Exact dimer ground states of a spin-(1, 1, ½, ½) chain with two dimers per cell

Each cell n ∈ ℤ has spins aₙ, bₙ, cₙ and dₙ of lengths 1, 1, ½ and ½ (ħ = 1), in that order. With Tₙ = aₙ + bₙ and Uₙ = cₙ + dₙ,

H = D + λV, D = Σₙ [0.5 Tₙ² + 0.5 Uₙ²], V = Σₙ [dₙ·Tₙ₊₁ + dₙ·Tₙ].

Singlets on these dimers have energy 0. Bracket the range −λ₋ ≤ λ ≤ λ₊ in which no state is lower.

Bounds are rounded outwards (lower ones down, upper ones up), but values after ≈ are rounded to the nearest. Percentages come from the printed bounds.

If C is a spin, or a sum of spins, outside a dimer of total spin T, and has length at most ℓ, then −r T²/2 ≤ C·T ≤ ℓ T²/2, with r = 1 for ℓ = ½ and ℓ + 1 otherwise, the triplet being the worst case. H ≥ 0 as long as each dimer's term in D pays for its terms in λV.

For λ > 0, the terms of V, grouped by dimer, obey (dₙ₋₁ + dₙ)·Tₙ ≥ −2 Tₙ²/2, so λ₊ ≥ 1/2. H is also the sum of the translates of

0.25 T₁² + 0.25 T₂² + 0.5 U₁² + λ[d₁·T₂ + d₁·T₁],

which on a₁…b₂ first turns negative at |λ| = 1.0000 for total spin 1, 1.0000 for 2, 1.2573 for 3 and 1.4064 for 4 (and no sooner for any other), so λ₊ ≥ 1.

Any state with ⟨λV⟩ < 0 wins once |λ| > ⟨D⟩/|⟨V⟩|. Trial states that gained little or nothing are left out. As a product state that repeats every two cells, couple a₁ with b₁ to a singlet, so that ⟨a₁·b₁⟩ = −2; couple c₁ + a₂ (spin 3/2) with d₁ to total spin 1, pointing up, so that ⟨c₁·d₁⟩ = −5/12, ⟨d₁·a₂⟩ = −5/6, ⟨cᶻ₁⟩ = 5/12, ⟨aᶻ₂⟩ = 5/6 and ⟨dᶻ₁⟩ = −1/4; couple b₂ + c₂ (spin 3/2) with d₂ to total spin 1, pointing down, so that ⟨b₂·d₂⟩ = −5/6, ⟨c₂·d₂⟩ = −5/12, ⟨bᶻ₂⟩ = −5/6, ⟨cᶻ₂⟩ = −5/12 and ⟨dᶻ₂⟩ = 1/4. Per cell this has ⟨D⟩ = 71/72 and ⟨V⟩ = −5/8, so λ₊ ≤ 71/45 ≈ 1.5778. The best state of a finite run, with singlets elsewhere, gives λ₊ ≤ 1.5616 on a₁…d₁ (total spin 1) and 1.0307 on c₁…d₂ (1). Matrix-product states of bond dimension χ give λ₊ ≤ 1.3903/1.3536 ≤ 1.0272 (χ = 8). The optimally weighted clusters tried, of up to 10 spins, add nothing visible to 1. So 1 ≤ λ₊ ≤ 1.0272. The upper bound comes from the state with χ = 8, by a separate certificate that is not printed.

For λ < 0, the terms of −V, grouped by dimer, obey −(dₙ₋₁ + dₙ)·Tₙ ≥ −Tₙ²/2, so λ₋ ≥ 1. H is also the sum of the translates of

0.25 T₁² + 0.25 T₂² + 0.5 U₁² + λ[d₁·T₂ + d₁·T₁],

which on a₁…b₂ first turns negative at |λ| = 1.5000 for total spin 1, 4/3 for 2, 1.5907 for 3 and 1.7064 for 4 (and no sooner for any other), so λ₋ ≥ 4/3.

As a product state that repeats every cell, point a₁, b₁, d₁ up and c₁ down. Per cell this has ⟨D⟩ = 7/2 and ⟨V⟩ = 2, so λ₋ ≤ 7/4. Finite runs give λ₋ ≤ 1.5235 on c₁…d₂ (total spin 1) and 1.4424 on c₁…d₃ (2). Matrix-product states give λ₋ ≤ 1.30543/0.95416 ≤ 1.3682 (χ = 4) and 1.27562/0.94166 ≤ 1.3547 (χ = 8). Sharing each term among its copies in a cluster, equally or optimally, gives these lower bounds on λ₋:

best cluster tried of each length | equal shares | optimized | short of 1.3547 by | time
d₁…d₂ | 1.252 | 1.252 | 7.6% | 0.03 s
a₁…b₂ | 1.333 | 4/3 | 1.6% | 0.04 s
a₁…c₂ | 1.333 | 1.333 | 1.6% | 0.06 s
a₁…d₂ | 1.003 | 1.336 | 1.4% | 0.2 s
d₁…d₃ | 1.252 | 1.337 | 1.3% | 0.6 s
c₁…d₃ | 1.320 | 1.340 | 1.1% | 2 s

So 1.34 ≤ λ₋ ≤ 1.3547. The lower bound comes from the row c₁…d₃, and the upper from the state with χ = 8, by separate certificates that are not printed.